A sum of squares for the Hubbard model on a star with four arms

The operator cᵢσ removes an electron of spin σ, with nᵢσ = c†ᵢσcᵢσ and nᵢ = nᵢ↑ + nᵢ↓. Summing over both spins, over all sites and over the bonds 1–2, 1–3, 1–4, 1–5, H = −Σ t(c†ᵢσcⱼσ + h.c.) + Σ U nᵢ↑nᵢ↓. There are N particles. Enclose the lowest eigenvalue E₀ for
  t = 2 on 1–4 and 1 elsewhere; U = −4; N = 4

Bounds are rounded outwards (lower ones down, upper ones up). Unless stated otherwise, percentages come from the rounded numbers as printed.

The aim is to write the energy as a constant plus squares A†A, whose means cannot be negative. H is unchanged by complex conjugation, ↑ ↔ ↓ and the site permutations (2 3 5) and (2 3). Average the ground state over the group that these generate, and write ≃ between operators that then have equal means. Then H ≃ −12c†₁↑c₂↑ − 8c†₁↑c₄↑ − 4n₁↑n₁↓ − 12n₂↑n₂↓ − 4n₄↑n₄↓. Take
  A₁ = 7c₁↑ − 2c₂↑ − 2c₃↑ − 5c₄↑ − 2c₅↑ − 3n₁↓c₁↑
    A₁†A₁ = 49n₁↑ + 4n₂↑ + 4n₃↑ + 25n₄↑ + 4n₅↑ − 33n₁↑n₁↓ − (14c†₁↑c₂↑ + 14c†₁↑c₃↑ + 35c†₁↑c₄↑ + 14c†₁↑c₅↑ − 4c†₂↑c₃↑ − 10c†₂↑c₄↑ − 4c†₂↑c₅↑ − 10c†₃↑c₄↑ − 4c†₃↑c₅↑ − 10c†₄↑c₅↑ − 6n₁↓c†₁↑c₂↑ − 6n₁↓c†₁↑c₃↑ − 15n₁↓c†₁↑c₄↑ − 6n₁↓c†₁↑c₅↑ + h.c.) ≃ 49n₁↑ + 12n₂↑ + 25n₄↑ − 84c†₁↑c₂↑ − 70c†₁↑c₄↑ + 24c†₂↑c₃↑ + 60c†₂↑c₄↑ − 33n₁↑n₁↓ + 36n₁↑c†₁↓c₂↓ + 30n₁↑c†₁↓c₄↓
  A₂ = 5c†₁↑ + 2c†₂↑ + 2c†₃↑ + 5c†₄↑ + 2c†₅↑ + 3n₁↓c†₁↑
    A₂†A₂ = 62 − 25n₁↑ + 39n₁↓ − 4n₂↑ − 4n₃↑ − 25n₄↑ − 4n₅↑ − 39n₁↑n₁↓ − (10c†₁↑c₂↑ + 10c†₁↑c₃↑ + 25c†₁↑c₄↑ + 10c†₁↑c₅↑ + 4c†₂↑c₃↑ + 10c†₂↑c₄↑ + 4c†₂↑c₅↑ + 10c†₃↑c₄↑ + 4c†₃↑c₅↑ + 10c†₄↑c₅↑ + 6n₁↓c†₁↑c₂↑ + 6n₁↓c†₁↑c₃↑ + 15n₁↓c†₁↑c₄↑ + 6n₁↓c†₁↑c₅↑ + h.c.) ≃ 62 + 14n₁↑ − 12n₂↑ − 25n₄↑ − 60c†₁↑c₂↑ − 50c†₁↑c₄↑ − 24c†₂↑c₃↑ − 60c†₂↑c₄↑ − 39n₁↑n₁↓ − 36n₁↑c†₁↓c₂↓ − 30n₁↑c†₁↓c₄↓
  A₃ = c†₁↑c₂↑ − c†₂↓c₁↓ (a G condition, as squares of one-body operators are called)
    A₃†A₃ = n₁↓ + n₂↑ − n₁↑n₂↑ − n₁↓n₂↓ − (c†₁↑c†₁↓c₂↓c₂↑ + h.c.) ≃ n₁↑ + n₂↑ − 2n₁↑n₂↑ − 2c†₁↑c†₁↓c₂↓c₂↑
  A₄ = c†₁↑c₃↓ − c†₃↑c₁↓ + 6c†₃↑c₃↓ (a G condition)
    A₄†A₄ = n₁↓ + 37n₃↓ − n₁↑n₃↓ − n₁↓n₃↑ − 36n₃↑n₃↓ − (6c†₁↓c₃↓ − 6n₃↑c†₁↓c₃↓ + 6n₃↓c†₁↑c₃↑ − c†₁↑c†₁↓c₃↓c₃↑ + h.c.) ≃ n₁↑ + 37n₂↑ − 12c†₁↑c₂↑ − 2n₁↑n₂↓ − 36n₂↑n₂↓ + 2c†₁↑c†₁↓c₂↓c₂↑
  A₅ = c†₁↑c₄↓ − c†₄↑c₁↓ + 6c†₄↑c₄↓ (a G condition)
    A₅†A₅ = n₁↓ + 37n₄↓ − n₁↑n₄↓ − n₁↓n₄↑ − 36n₄↑n₄↓ − (6c†₁↓c₄↓ − 6n₄↑c†₁↓c₄↓ + 6n₄↓c†₁↑c₄↑ − c†₁↑c†₁↓c₄↓c₄↑ + h.c.) ≃ n₁↑ + 37n₄↑ − 12c†₁↑c₄↑ − 2n₁↑n₄↓ − 36n₄↑n₄↓ + 2c†₁↑c†₁↓c₄↓c₄↑
  (Σn − 4) ≃ −4 + 2n₁↑ + 6n₂↑ + 2n₄↑, whose mean is 0
Let W = A₁†A₁ + A₂†A₂ + 6A₃†A₃ + 6A₄†A₄ + 2A₅†A₅ − 38(Σn − 4), and compare it with the energy term by term:
operator | coefficient in W | in 18H
c†₁↑c₂↑ | −84 − 60 + 6·(−12) = −216 | −216
c†₁↑c₄↑ | −70 − 50 + 2·(−12) = −144 | −144
n₁↑n₁↓ | −33 − 39 = −72 | −72
n₂↑n₂↓ | 6·(−36) = −216 | −216
n₄↑n₄↓ | 2·(−36) = −72 | −72
n₁↑ | 49 + 14 + 6 + 6 + 2 − 38·2 = 1 | 0
n₂↑ | 12 − 12 + 6 + 6·37 − 38·6 = 0 | 0
c†₂↑c₃↑ | 24 − 24 = 0 | 0
c†₂↑c₄↑ | 60 − 60 = 0 | 0
n₁↑c†₁↓c₂↓ | 36 − 36 = 0 | 0
n₄↑ | 25 − 25 + 2·37 − 38·2 = −2 | 0
n₁↑c†₁↓c₄↓ | 30 − 30 = 0 | 0
n₁↑n₂↑ | 6·(−2) = −12 | 0
c†₁↑c†₁↓c₂↓c₂↑ | 6·(−2) + 6·2 = 0 | 0
n₁↑n₂↓ | 6·(−2) = −12 | 0
n₁↑n₄↓ | 2·(−2) = −4 | 0
c†₁↑c†₁↓c₄↓c₄↑ | 2·2 = 4 | 0
1 | 62 − 38·(−4) = 214 | 0
So 18H ≃ W − 214 − n₁↑ + 2n₄↑ + 12n₁↑n₂↑ + 12n₁↑n₂↓ + 4n₁↑n₄↓ − 4c†₁↑c†₁↓c₄↓c₄↑. As ⟨W⟩ ≥ 0 and products of n's have means in [0, 1] and the other terms in [−½, ½], E₀ ≥ (−214 − 1 − 2)/18 = −217/18 ≥ −12.0556.

For an upper bound, take the product (unnormalized; a ket lists its sites' occupations 0, ↑, ↓ or 2, and its own creation operators stand in the order of those sites, ↑ before ↓):
  6|2000⟩ + |↑↓00⟩ + |↑0↓0⟩ + 3|↑00↓⟩ − |↓↑00⟩ − |↓0↑0⟩ − 3|↓00↑⟩ + |0200⟩ + |0020⟩ + 4|0002⟩ on sites 1, 2, 3 and 4, with ⟨c†₁↑c₂↑⟩ = ⟨c†₁↓c₂↓⟩ = ⟨c†₁↑c₃↑⟩ = ⟨c†₁↓c₃↓⟩ = 7/76, ⟨c†₁↑c₄↑⟩ = ⟨c†₁↓c₄↓⟩ = 15/38, ⟨n₁↑n₁↓⟩ = 9/19, ⟨n₂↑n₂↓⟩ = ⟨n₃↑n₃↓⟩ = 1/76, ⟨n₄↑n₄↓⟩ = 4/19
  |2⟩ on site 5
The blocks are created one after another. Between two of them, hopping has mean 0, and densities are independent. This gives −8·(7/76) − 8·(15/38) = −74/19 from the hopping and −4·(9/19) − 8·(1/76) − 4·(4/19) − 4 = −130/19 from the interaction. So ⟨H⟩ = −204/19 ≤ −10.7368.

Hence −12.0556 ≤ E₀ ≤ −10.7368, a gap of 34% of the energy that the trial state gains by hopping (3.895). Numerically (uncertified) E₀ ≈ −11.2358, so the lower bound has 62% of the slack. Of the unrounded lower bound's slack in the ground state, in shares rounded to add up, the squares in turn hold 8%, 11%, 15%, 2%, 17%, and the leftover terms 47%.